Limits on short-range order in an alloy on the triangular bilayer

The infinite triangular bilayer consists of the integer points (x, y, z) with z = 0 or 1, with metric R² = x² + xy + y² + z². A fraction θ of the sites hold solute atoms (n = 1), and the rest host atoms (n = 0). Each symmetry class of pairs has a mean P = ⟨nᵢnⱼ⟩ and a Warren–Cowley parameter α = (P − θ²)/(θ − θ²).

class | R² | example | pairs per site
1 | 1 | (0,0,0) to (1,0,0), Δz = 0 | 3
1′ | 1 | (0,0,0) to (0,0,1), Δz = ±1 | 1/2
2 | 2 | (0,0,0) to (1,0,1) | 3
4 | 4 | (0,0,0) to (2,0,0), Δz = 0 | 3

Bound α₄ from both sides, over all arrangements with (θ, α₁, α₁′, α₂) = (1/4, 0.8, −0.3, −0.25), (1/4, −0.2, 0.35, −0.05), (2/5, −0.2, −0.5, 0.25), (1/3, 0, −0.25, −0.35) or (1/2, 0.35, −0.35, 0.25).

An inequality that holds in every state of a small cluster can be averaged over all the cluster's symmetry images. That makes it a linear constraint on the moments (θ, P₁, P₁′, P₂, P₄) in any configuration, periodic or not. Below, a, b, c, … are the values on a cluster's sites, in order, and brackets give the classes of their pairs. Coexisting domains of periodic structures attain any weighted mean of their moments.

For (1/4, 0.8, −0.3, −0.25), P = (1 + 3α)/16.
Trivially P₁ ≥ 0, so α₁ ≥ −1/3. Let I be solute atoms only at (0,0,0), (0,1,1), with periods (2,0,0), (0,2,0) (8-site cell), with moments (1/4, 0, 0, 1/12, 1/4). Pure I attains it.
On the pair a (0,0,0), b (1,0,0) [in class 1], L₁ = ⟨b(1−a)⟩ = θ − P₁ ≥ 0.
P₁ = θ − L₁ ≤ 1/4, so α₁ ≤ 1. Let II be the pure host, with moments (0, 0, 0, 0, 0). Let III be the pure solute, with moments (1, 1, 1, 1, 1). The mixture (3/4) II + (1/4) III attains it.

Now fix α₁ = 0.8, so that P₁ = 17/80.
Trivially P₁′ ≥ 0, so α₁′ ≥ −1/3. Let IV be solute atoms only at (0,0,0), (0,1,0), (1,2,0), (1,3,0), (2,0,1), (3,0,1), (2,1,1), (3,1,1), with periods (2,2,0), (−2,4,0) (24-site cell), with moments (1/3, 5/36, 0, 1/12, 0). Let V be solute atoms only where z ≡ 1 mod 2 (2-site cell), with moments (1/2, 1/2, 0, 0, 1/2). The mixture (61/140) II + (27/140) IV + (13/35) V attains it.
On (0,0,0), (0,0,1) [in class 1′], L₂ = ⟨b(1−a)⟩ = θ − P₁′ ≥ 0.
P₁′ = θ − L₂ ≤ 1/4, so α₁′ ≤ 1. Let VI be host atoms only where x − y ≡ 0 mod 3 (6-site cell), with moments (2/3, 1/3, 2/3, 1/3, 1/3). The mixture (57/80) II + (9/80) VI + (7/40) III attains it.

Now fix α₁′ = −0.3, so that P₁ = 17/80 and P₁′ = 1/160.
Trivially P₂ ≥ 0, so α₂ ≥ −1/3. Let VII be solute atoms only at (0,0,0), with periods (1,0,0), (−1,2,0) (4-site cell), with moments (1/4, 1/12, 0, 0, 1/4). Let VIII be solute atoms only where x − y ≡ 0 mod 3 (6-site cell), with moments (1/3, 0, 1/3, 0, 0). The mixture (2/5) II + (3/16) VII + (3/160) VIII + (63/160) V attains it.
On the right triangle a (0,0,0), b (1,0,0), c (0,0,1) [ab in class 1; ac in 1′; bc in 2], the integer N = a−b+c has ⟨N⟩ = θ and ⟨N²⟩ = 3θ − 2P₁ + 2P₁′ − 2P₂, so N(N−1) ≥ 0 gives L₃ = θ − P₁ + P₁′ − P₂ ≥ 0.
P₂ = θ − P₁ + P₁′ − L₃ ≤ 7/160, so α₂ ≤ −1/10. Let IX be solute atoms only where y + z ≡ 0 mod 2 (4-site cell), with moments (1/2, 1/6, 0, 1/3, 1/2). The mixture (81/160) II + (9/80) IX + (3/8) V + (1/160) III attains it.

Now fix α₂ = −0.25, so that P₁ = 17/80, P₁′ = 1/160 and P₂ = 1/64.
On (0,0,0), (1,0,0), (2,0,0) [ab, bc in 1; ac in 4], (a−b+c)(a−b+c−1) ≥ 0 gives L₄ = θ − 2P₁ + P₄ ≥ 0.
P₄ = 2P₁ + L₄ − θ ≥ 7/40, so α₄ ≥ 3/5. Let X be solute atoms only where y + 3z ≡ 0, 1 mod 6 (12-site cell), with moments (1/3, 2/9, 0, 0, 1/9). Let XI be solute atoms only where y + 2z ≡ 0, 1 mod 4 (8-site cell), with moments (1/2, 1/3, 0, 1/6, 1/6). The mixture (27/64) II + (81/320) X + (9/160) XI + (21/80) V + (1/160) III attains it.
On (0,0,0), (2,0,0) [in class 4], L₅ = ⟨b(1−a)⟩ = θ − P₄ ≥ 0.
P₄ = θ − L₅ ≤ 1/4, so α₄ ≤ 1. Let XII be solute atoms only at (0,0,0), (0,0,1), with periods (2,0,0), (0,2,0) (8-site cell), with moments (1/4, 0, 1/4, 0, 1/4). The mixture (141/320) II + (3/32) I + (1/40) XII + (3/128) IX + (267/640) V attains it. These bounds on α₄ span 30% of a lone pair's range, −1/3 to 1. They rule out α₄ = 0.

For (1/4, −0.2, 0.35, −0.05), P = (1 + 3α)/16, so P₁ = 1/40, P₁′ = 41/320 and P₂ = 17/320.
Trivially P₄ ≥ 0, so α₄ ≥ −1/3. Let XIII be solute atoms only where x − y − z ≡ 0 mod 3 (6-site cell), with moments (1/3, 0, 0, 1/6, 0). Let XIV be solute atoms only at (0,0,0), (0,1,0), (1,2,0), (1,3,0), (0,0,1), (0,1,1), (1,2,1), (1,3,1), with periods (2,2,0), (−2,4,0) (24-site cell), with moments (1/3, 5/36, 1/3, 5/36, 0). The mixture (1/4) II + (279/1280) XIII + (2253/6400) VIII + (189/1280) IV + (207/6400) XIV attains it.
P₄ = θ − L₅ ≤ 1/4, so α₄ ≤ 1. The mixture (21/320) II + (9/20) I + (9/20) XII + (3/160) V + (1/64) III attains it. These bounds on α₄ span 100% of a lone pair's range, −1/3 to 1.

For (2/5, −0.2, −0.5, 0.25), P = (4 + 6α)/25, so P₁ = 14/125, P₁′ = 1/25 and P₂ = 11/50.
On (0,0,0), (2,0,0), (0,2,0) [all pairs in class 4], (a+b+c−1)(a+b+c−2) ≥ 0 gives L₆ = 1 − 3θ + 3P₄ ≥ 0.
P₄ = (3θ + L₆ − 1)/3 ≥ 1/15, so α₄ ≥ −7/18. Let XV be solute atoms only at (0,0,0), (0,1,0), (3,1,0), (1,2,0), (3,0,1), (2,1,1), (0,2,1), (1,3,1), with periods (2,2,0), (−2,4,0) (24-site cell), with moments (1/3, 1/12, 0, 11/72, 0). Let XVI be solute atoms only at (0,0,0), (0,1,0), (1,0,1), with periods (1,1,0), (−1,2,0) (6-site cell), with moments (1/2, 1/6, 0, 1/3, 1/6). Let XVII be solute atoms only where y ≡ 0, 1 mod 4 (8-site cell), with moments (1/2, 1/3, 1/2, 1/3, 1/6). The mixture (99/325) XIII + (264/1625) XV + (216/1625) IV + (8/25) XVI + (2/25) XVII attains it.
P₄ = θ − L₅ ≤ 2/5, so α₄ ≤ 1. The mixture (9/250) II + (21/125) I + (4/25) XII + (309/500) IX + (9/500) V attains it. These bounds on α₄ span 83% of a lone pair's range, −2/3 to 1.

For (1/3, 0, −0.25, −0.35), P = (1 + 2α)/9, so P₁ = 1/9, P₁′ = 1/18 and P₂ = 1/30.
On a (0,0,0), b (1,0,0), c (2,0,0), d (0,1,0), e (1,1,0), f (0,2,0), g (0,0,1), k (1,0,1), l (0,1,1), m (1,1,1), add these lines, whose means follow the arrows:
  −2(a + b + c + d + f + m) − 3(k + l) → −18θ
  2(bd + kl) + km + lm → 6P₁
  2(bk + dl) + ag + em → 6P₁′
  2(ak + al + bg + bl + bm + dg + dk + dm + ek + el) + ck + cm + fl + fm → 24P₂
  2(ac + af + cf) → 6P₄
  cl + fk − 2eg → 0, in a further class 4′, with R² = 4
Over 2¹⁰ states the least sum is −4, so L₇ = 2 − 9θ + 3P₁ + 3P₁′ + 12P₂ + 3P₄ ≥ 0.
P₄ = (9θ + L₇ − 2 − 3P₁ − 3P₁′ − 12P₂)/3 ≥ 1/30, so α₄ ≥ −7/20. Let XVIII be solute atoms only where x − y + 3z ≡ 0, 1 mod 6 (12-site cell), with moments (1/3, 1/9, 0, 1/18, 0). Let XIX be solute atoms only at (0,0,0), (0,1,0), with periods (1,1,0), (−1,2,0) (6-site cell), with moments (1/3, 1/6, 0, 0, 1/6). The mixture (1/6) VIII + (3/5) XVIII + (2/15) XIX + (1/10) X attains it.
On a (0,0,0), b (1,0,0), c (2,0,0), d (0,1,0), e (1,1,0), f (0,0,1), g (1,0,1), k (2,0,1), l (0,1,1), m (1,1,1), add:
  −(a + c + f + k) − 4(b + d + e + g + l + m) → −28θ
  2(ad + bd + be + ce + de + fl + gl + gm + km + lm) + ab + bc + fg + gk → 24P₁
  3(dl + em) + 2bg + af + ck → 10P₁′
  2(al + bl + bm + cm + df + dg + dm + eg + ek + el) + ag + bf + bk + cg → 24P₂
  −2(ac + fk) → −4P₄
Over 2¹⁰ states the least sum is −6, so L₈ = 3 − 14θ + 12P₁ + 5P₁′ + 12P₂ − 2P₄ ≥ 0.
P₄ = (3 − 14θ + 12P₁ + 5P₁′ + 12P₂ − L₈)/2 ≤ 31/180, so α₄ ≤ 11/40. Let XX be solute atoms only where x − y + 3z ≡ 0, 2 mod 6 (12-site cell), with moments (1/3, 1/18, 0, 1/9, 1/6). Let XXI be solute atoms only at (0,0,0), (0,1,0), (1,1,1), with periods (2,0,0), (0,2,0) (8-site cell), with moments (3/8, 1/12, 0, 1/6, 3/8). The mixture (1/15) I + (1/6) VIII + (1/20) XX + (7/12) XIX + (2/15) XXI attains it. These bounds on α₄ span 42% of a lone pair's range, −1/2 to 1.

For (1/2, 0.35, −0.35, 0.25), P = (1 + α)/4, so P₁ = 27/80, P₁′ = 13/80 and P₂ = 5/16.
On a cluster of 10 sites, optimized weights (not listed), checked on all 2¹⁰ states, give L₉ = 7θ − 9P₁ + 5P₁′ − 9P₂ + 6P₄ ≥ 0.
P₄ = (9P₁ + 9P₂ + L₉ − 7θ − 5P₁′)/6 ≥ 41/160, so α₄ ≥ 1/40. Let XXII be solute atoms only where 5x − y + 12z ≡ 0, 1, 2, 3, 7, 8, 9, 13, 14, 18, 19, 20 mod 24 (48-site cell), with moments (1/2, 13/36, 1/3, 13/36, 2/9). The mixture (1/8) II + (39/160) XVI + (63/160) XI + (9/80) XXII + (1/8) III attains it.
P₄ = θ − L₅ ≤ 1/2, so α₄ ≤ 1. The mixture (23/160) II + (1/40) XII + (15/32) IX + (33/160) V + (5/32) III attains it. These bounds on α₄ span 49% of a lone pair's range, −1 to 1. They rule out α₄ = 0.

The searches whose results were kept took 0.6 s, with candidate clusters and inequalities already listed.